Casimir inequalities for a spin-½ Heisenberg strip with three sites and one pentagon per cell

Each cell n ∈ ℤ has spins aₙ, bₙ and cₙ of length ½ (ħ = 1), and

H = Σₙ [aₙ·cₙ + bₙ·aₙ₊₁ + 2 aₙ·aₙ₊₁ + cₙ·bₙ₊₁].

Bound the ground-state energy per cell, e, in exact rationals by adding angular momenta.

Bounds and percentage ranges are rounded outwards (lower ends down, upper ends up), but a fraction's decimal after ≈ is rounded to the nearest. The gap and percentages come from the printed bounds.

Averaged over n, let x = ⟨aₙ·cₙ + bₙ·aₙ₊₁⟩/2, y = ⟨aₙ·aₙ₊₁⟩ and z = ⟨cₙ·bₙ₊₁⟩, so that e = 2x + 2y + z. A block here is two groups of spins, with one coupling inside each and one between them. The pairs in a group of total length A add up to [A(A + 1) − Σs(s + 1)]/2, and groups of lengths A ≥ B have a scalar product in [−B(A + 1), AB]. A block's lowest level, averaged over its images under the lattice's symmetries, is a linear inequality on the means, and a linear program combines these.

Single bonds give x ≥ −3/4, y ≥ −3/4 and z ≥ −3/4, so e ≥ −3/2 − 3/2 − 3/4 = −15/4 = −3.75.

Blocks of three spins:
- a₂·(b₁ + c₂) ≥ −½×(1 + 1), so x ≥ −1/2 (the last optimum had −3/4).
- c₁·(a₁ + b₂) ≥ −½×(1 + 1), so x + z ≥ −1 (was −3/2).
- a₂·(a₁ + a₃) ≥ −½×(1 + 1), so y ≥ −1/2 (was −3/4).
Then e = x + (x + z) + 2y ≥ −1/2 − 1 − 1 = −5/2 = −2.5. An optimal point is x = −1/2, y = −1/2, z = −1/2.

Blocks of four spins:
- a₂·(a₁ + b₁ + a₃) ≥ −½×(3/2 + 1), so x + 2y ≥ −5/4 (was −3/2).
Then e = (x + 2y) + (x + z) ≥ −5/4 − 1 = −9/4 = −2.25. An optimal point is x = −1/4, y = −1/2, z = −3/4. Such blocks of five or six gain nothing in x, y and z alone.

Bring in the uncoupled p = ⟨aₙ·bₙ₊₁ + cₙ·aₙ₊₂⟩/2 and q = ⟨aₙ·aₙ₊₂⟩, which must cancel in the end:
- a₂·(a₁ + b₁ + c₂ + a₃) ≥ −½×(2 + 1), so x + y ≥ −3/4.
- (a₁ + c₁ + b₂)² ≥ 3/4 (spin ½ or more) puts its three pairs' sum at or above (3/4 − 3×3/4)/2, so x + z + p ≥ −3/4.
- With a₁ + c₁ of length 0 or 1, −2 a₃·(a₁ + c₁) + a₁·c₁ is at least 0 − 3/4 = −3/4 or −1 + 1/4 = −3/4, so x − 2p − 2q ≥ −3/4.
- (a₁ + a₂ + a₃)² ≥ 3/4 (spin ½ or more) puts its three pairs' sum at or above (3/4 − 3×3/4)/2, so 2y + q ≥ −3/4.
Then e = (2/3)(x + y) + (1/3)(x + z) + (2/3)(x + z + p) + (1/3)(x − 2p − 2q) + (2/3)(2y + q) ≥ −1/2 − 1/3 − 1/2 − 1/4 − 1/2 = −25/12 ≈ −2.0833. An optimal point is x = −5/12, y = −1/3, z = −7/12, p = 1/4, q = −1/12.

Bring in the uncoupled r = ⟨aₙ·bₙ + cₙ·aₙ₊₁⟩/2, which must cancel in the end:
- (a₁ + c₁ + a₂ + b₂ + a₃)² ≥ 3/4 (spin ½ or more) puts its ten pairs' sum at or above (3/4 − 5×3/4)/2, so 2x + 2y + z + 2p + q + 2r ≥ −3/2.
- With a₁ + a₂ of length 0 or 1, −2 b₂·(a₁ + a₂) + a₁·a₂ is at least 0 − 3/4 = −3/4 or −1 + 1/4 = −3/4, so y − 2p − 2r ≥ −3/4.
- With c₁ + b₂ of length 0 or 1, −2 a₂·(c₁ + b₂) + c₁·b₂ is at least 0 − 3/4 = −3/4 or −1 + 1/4 = −3/4, so z − 4r ≥ −3/4.
Then e = (4/5)(2x + 2y + z + 2p + q + 2r) + (2/5)(x − 2p − 2q) + (2/5)(y − 2p − 2r) + (1/5)(z − 4r) ≥ −6/5 − 3/10 − 3/10 − 3/20 = −39/20 = −1.95. An optimal point is x = −3/20, y = −9/20, z = −3/4, p = 3/20, q = 3/20, r = 0.

All two-group blocks of up to six among seven consecutive spins (ordered a₁, b₁, c₁, a₂, …), with 12 unknowns, stay at −39/20. The uncoupled p, q and r were picked with hindsight, by trying subsets of the means in this program's certificate.

From above, take products of blocks in which two groups at full length are coupled to their least total spin. The projection theorem gives the moments, and a bond between blocks has their product. Periods of 1, 2 and 3 cells were searched.
- Single spins, repeated every two cells: point a₁, b₂, c₂ up and b₁, c₁, a₂ down. Then x = (−2×1/4 + 2×1/4)/4 = 0, y = −1/4 and z = −1/4, so e ≤ −3/4 = −0.75.
- Pairs, repeated every two cells: couple a₁ with a₂ to a singlet, so that ⟨a₁·a₂⟩ = −3/4; likewise c₁ with b₂; likewise c₂ with b₃. Then x = 0, y = (−3/4 + 0)/2 = −3/8 and z = −3/4, so e ≤ −3/2 = −1.5.
- Up to five spins: nothing lower was found.

Numerically, locally translation-invariant density matrices on 11 spins certify e ≥ −1.802 (0.9 s for the best cluster tried), and a matrix-product state of bond dimension 32 certifies e ≤ −1.717 (1 s). The gap between the rational bounds −39/20 and −3/2 is 0.450, about 26% of |e| ≈ 1.717. By the numerical bounds, the rational lower bound's own error is 32 to 52% of that gap.

The matrix-product state has x = −0.097, y = −0.405, z = −0.713, p = 0.080, q = 0.143 and r = −0.004 (uncertified). Its excess over −39/20, which includes its own error, is the sum of each inequality's slack times its multiplier:

inequality | slack | multiplier | product
2x + 2y + z + 2p + q + 2r ≥ −3/2 | 0.078 | 4/5 | 0.062
x − 2p − 2q ≥ −3/4 | 0.207 | 2/5 | 0.083
y − 2p − 2r ≥ −3/4 | 0.193 | 2/5 | 0.077
z − 4r ≥ −3/4 | 0.053 | 1/5 | 0.011

These products, from the rounded means, add up to 0.233.

With coupling J on the x and z bonds, e = 2Jx + 2y + Jz. Leaving out the uncoupled pairs, the inequalities above give:

J | optimal x, y, z | e ≥
0 to 2 | −1/4, −1/2, −3/4 | −1 − (5/4)J
2 to 8 | −1/2, −1/4, −1/2 | −1/2 − (3/2)J